Error bounds on the occupation of 17a′ in HGeF

HGeF lies in the yz plane, with z pointing from Ge to F and H on the +y side. It has Ge–H = 1.62 Å, Ge–F = 1.77 Å and ∠HGeF = 95°. Ĥ is the Coulomb Hamiltonian of 8 electrons (34 more are frozen) in 8 orbitals: 14a′² 5a″² 15a′² 16a′² of Hartree–Fock (RHF) in cc-pVDZ, and the span of their 4 most occupied MP2 natural virtuals. Its rounded integrals define a finite-basis problem, not the continuum one. Energies are in mEh, with totals counted from E(RHF) = −2175.359 Eh. The Fock levels are 14a′ −615 (90% on F), 5a″ −600 (95% on F), 15a′ −543 (39% on F), 16a′ −359 (69% on Ge), 17a′ 311 (66% on Ge), 18a′ 571 (70% on Ge), 6a″ 581 and 19a′ 1255. Percentages are uncertified weights of orbitals on atoms and, below, of vectors in excitations i → a of the RHF determinant (only the largest are listed).

ψ is the lowest of 924 ¹A′ states (in Cs), and A is the occupation of 17a′, the number of electrons in that orbital. Operators are projected on these states. Enclose ⟨A⟩ in ψ from the means E, a and standard deviations σ, Δ of Ĥ, A in trial states φ: configuration interaction with at most a given number of unpaired electrons, the seniority. A sharp floor under the second level may be used. Bounds are rounded outwards. Widths are taken from the printed bounds; other table entries, intermediate steps and diagnostics use unrounded values.

As an exception, ratios quoted in the text come from the printed numbers. Bounds on sin θ are rounded up, and the worst-case cos θ down.

The one-electron matrix of A has the rounded eigenvalues 0 (×7), 1. Filling the unrounded ones from either end with 4 pairs gives A₋ = 0 ≤ A ≤ A₊ = 2. The determinant is an eigenstate of A, with Δ = 0, and its σ² = 414² is 24% 14a′ 5a″ → 6a″ 19a′, 13% 14a′² → 19a′² and 11% 5a″ 15a′ → 18a′ 6a″. The second ¹A′ level (88% 16a′ → 17a′), rounded down, is β = 371. A verified Cholesky factorization of Ĥ − β plus a rank-one term proves that only ψ lies below it (this step needs the whole matrix, and is not timed below).

Write ψ = φ cos θ + χ sin θ, with χ ⊥ φ. Any admixture of levels above β adds to the spread of φ's energy, so (Temple, Eckart) tan θ ≤ σ/(β − E), which for seniority 0 is 313.0/(371 + 31.3): at worst, sin θ = 0.614 and cos θ = 0.7893. If B ⪰ 0 has mean b in φ, Cauchy–Schwarz gives ⟨B⟩ ≥ ⟨ψ|B|φ⟩²/b ≥ (b cos θ − Δ sin θ)²/b for a positive bracket (Weinhold). Here a = 0.018 and Δ = 0.1903. For B = A the bracket is 0.018×0.7893 − 0.1903×0.614 = −0.103, which adds nothing to A₋. For B = 2 − A the bracket is 1.982×0.7893 − 0.1903×0.614 = 1.448, so ⟨A⟩ ≤ 2 − 1.448²/1.982 ≈ 0.95.

The same steps for each trial state, with the milliseconds taken to find it, give:
φ | dimension | ms | E | σ | a | Δ | sin θ ≤ | lower | upper
RHF | 1 | <0.1 | 0.0 | 414 | 0.000 | 0 | 0.745 | A₋ | 1.11
seniority 0 | 70 | 0.4 | −31.3 | 313 | 0.018 | 0.190 | 0.614 | A₋ | 0.95
seniority 2 | 390 | 8 | −38.2 | 287 | 0.023 | 0.210 | 0.575 | A₋ | 0.87
seniority 4 | 750 | 42 | −73.8 | 34.9 | 0.028 | 0.223 | 0.0783 | 0.003 | 0.075
seniority 6 | 910 | 75 | −74.1 | 15.7 | 0.028 | 0.223 | 0.0354 | 0.014 | 0.047

The width at seniority 6 is 117% of 0.0283, the distance from RHF's 0 to the uncertified true 0.0283.

Diagonalization (uncertified) gives E₀ = −74.15 and ⟨A⟩ = 0.0283, and locates the slack. For some of the trial states, the table compares the bound on sin θ that an exact E₀ would allow with the true value, and then shows what the error χ is made of and how much it changes ⟨A⟩:
φ | E − E₀ | Eckart's √((E − E₀)/(β − E₀)) | true sin θ | χ | cosine of χ and (A − a)φ | linear term, sin 2θ ⟨χ, Aφ⟩ | ⟨A⟩ − a
seniority 0 | 43 | 0.32 | 0.15 | 89% doubles | 0.034 | 0.0019 | 0.010
seniority 2 | 36 | 0.29 | 0.13 | 94% doubles | 0.015 | 0.00084 | 0.0054
seniority 4 | 0.34 | 0.028 | 0.010 | 53% quadruples | 0.056 | 0.00026 | 0.00033
seniority 6 | 0.068 | 0.013 | 0.0044 | 97% quadruples | 0.044 | 8.7×10⁻⁵ | 0.00011

At seniority 2, the bound on sin θ is 4.4 times the truth: it allows for an error only 445 above E₀, while the root-mean-square excitation is 2190.

With seniority 6's sin θ ≤ 0.0354, other observables are bounded too:
observable | range | RHF | a | Δ | lower | upper
number of promoted electrons, the total occupation of the orbitals that RHF leaves empty | [0, 8] | 0 | 0.079 | 0.395 | 0.053 | 0.117
dipole moment μ_y, Σqy over all charges q, about the centre of nuclear charge (in D) | [−13.9, 15.8] | −0.06 | −0.07 | 4.96 | −0.44 | 0.30

Varying Ge–F, with new orbitals, seniority 6 gives:
Ge–F | β − E | σ | sin θ ≤ | range | a | Δ | lower | upper
1.50 Å | 421 | 16.7 | 0.0397 | [0, 2] | 0.028 | 0.218 | 0.013 | 0.049
1.77 Å | 445 | 15.7 | 0.0354 | [0, 2] | 0.028 | 0.223 | 0.014 | 0.047
2.10 Å | 442 | 13.0 | 0.0295 | [0, 2] | 0.028 | 0.226 | 0.016 | 0.044
2.40 Å | 405 | 18.9 | 0.0466 | [0, 2] | 0.029 | 0.226 | 0.011 | 0.054
2.80 Å | 306 | 16.6 | 0.0541 | [0, 2] | 0.036 | 0.234 | 0.014 | 0.067